Free energy of the Ising antiferromagnet in a field on the square lattice with third neighbours

The infinite square lattice with third neighbours has a site at each integer (x,y). Bonds join sites that differ by (1,0), (0,1), (2,0) or (0,2). Each site has a spin + or −, and δᵢⱼ is 1 for equal spins and 0 otherwise, while uᵢ is 1 for + and 0 for −. The Boltzmann weight has a factor (2/3)^δᵢⱼ for each bond and (5/2)^uᵢ for each site. Up to a shift of the energy's zero, that is H = −ΣJσᵢσⱼ − hΣσᵢ with βJ = −0.203 and βh = 0.458. Z sums these weights on a box of N sites with free boundaries. Bound p = lim (ln Z)/N, which is −βf per site.

Bounds are rounded outwards (lower ones down, upper ones up). Gaps and percentages come from the printed numbers, unless stated otherwise.

Give the states +, − independent probabilities (7/12, 5/12) on every site. By Gibbs–Bogoliubov, p is at least any state's entropy plus its mean log weight, here 0.6792 + (37/18) ln(2/3) + (7/12) ln(5/2), so p ≥ 0.3802.

Order the sites by y, then x, and write the weight as a product of one factor W per site, which depends on that site and on a few earlier ones, its shield. Summing over the last site turns its W into a number R(shield), and so on backwards, so each site multiplies Z by between min R and max R. Moving a positive factor from some sites in one W to their translates in another leaves p unchanged, and can make R more even. Site 0 is the origin, and its shield is the first k of 1, 2, … = (−1,0), (−2,0), (0,−1), (0,−2), (1,−1), (2,−1), (2,−2), (1,−2), (3,−1), (3,−2), (4,−1), (−1,−1), (−2,−1).

With nothing moved, only the sites that interact with site 0 matter.
W = (2/3)^(δ₀₁ + δ₀₂ + δ₀₃ + δ₀₄) · (5/2)^u₀, so R(++++) = 40/81 + 1 = 121/81, R(+++−) = R(++−+) = R(+−++) = R(−+++) = 20/27 + 2/3 = 38/27, R(+−−−) = R(−+−−) = R(−−+−) = R(−−−+) = 5/3 + 8/27 = 53/27, R(−−−−) = 5/2 + 16/81 = 437/162, and otherwise R = 14/9.
Hence 38/27 ≤ e^p ≤ 437/162, and 0.341 ≤ p ≤ 0.993.

At k = 4, move factors from 3,4 to 0,3; 1 to 0; 2 to 0 and 4 to 0.
W = (2/3)^(δ₀₁ + δ₀₂ + δ₀₃ + δ₀₄) · (5/2)^u₀ · (10/9)^(δ₀₃ − δ₃₄) · (10/11)^(2u₀ − u₁ − u₂) · (6/7)^(u₀ − u₄), so R(++++) = 1.764, R(+++−) = 1.512, R(++−+) = 1.786, R(++−−) = 1.395, R(+−++) = R(−+++) = 1.443, R(+−+−) = R(−++−) = 1.451, R(+−−+) = R(−+−+) = 1.644, R(+−−−) = R(−+−−) = 1.495, R(−−++) = 0.918 + 0.467 = 1.385, R(−−+−) = 1.608, R(−−−+) = 1.761, R(−−−−) = 1.5939 + 0.1975 ≈ 1.791.
Hence, rounding outwards, 1.384 ≤ e^p ≤ 1.792, and 0.324 ≤ p ≤ 0.584.

Next, arbitrary moved factors are optimized for each side separately, the lower one by a local search. The upper bound is then the Markov entropy decomposition, which replaces the entropy per site by that of a site given its shield. Gaps are relative to Δ = p − 0.3404, the gain over uniformly random states, which is 0.107 at the midpoint of the best bounds.
k | shield states | p ≥ | p ≤ | gap/Δ | time
4 | 16 | 0.398 | 0.492 | 88% | 0.1 s
5 | 32 | 0.398 | 0.489 | 85% | 0.1 s
6 | 64 | 0.405 | 0.483 | 73% | 0.1 s
7 | 128 | 0.414 | 0.477 | 59% | 0.2 s
9 | 512 | 0.430 | 0.458 | 26% | 0.6 s
11 | 2,048 | 0.439 | 0.455 | 15% | 3 s
13 | 8,192 | 0.4421 | 0.4519 | 9.2% | 47 s

The Bethe approximation, 0.4570, lies 4.8% of Δ above the best upper bound. At k = 9, the upper bound is 0.993 with nothing moved, 0.660 with one-site factors, 0.462 with pairs, 0.459 with triples and 0.458 with four-site factors, as with all factors. Leaving one site that doesn't interact with site 0 out of the k = 9 shield raises the unrounded upper bound by these shares of Δ: (1,−1) 6.9%, (2,−1) 7.0%, (2,−2) 17%, (1,−2) 15%, (3,−1) 0.76%.

The local distribution that attains the k = 13 upper bound has, uncertified, ⟨δᵢⱼ⟩ = 0.426 and ⟨uᵢ⟩ = 0.577, against 0.514 and 0.583 in the product state. With the weight (5/2)^(uᵢ) changed to w^(uᵢ), w = 2 gives p ≤ 0.3252 and w = 25/8 gives p ≤ 0.5829. As p is convex in ln w, with slope ⟨uᵢ⟩, chords to p ≥ 0.4421 prove 0.52 ≤ ⟨uᵢ⟩ ≤ 0.64, averaged over sites.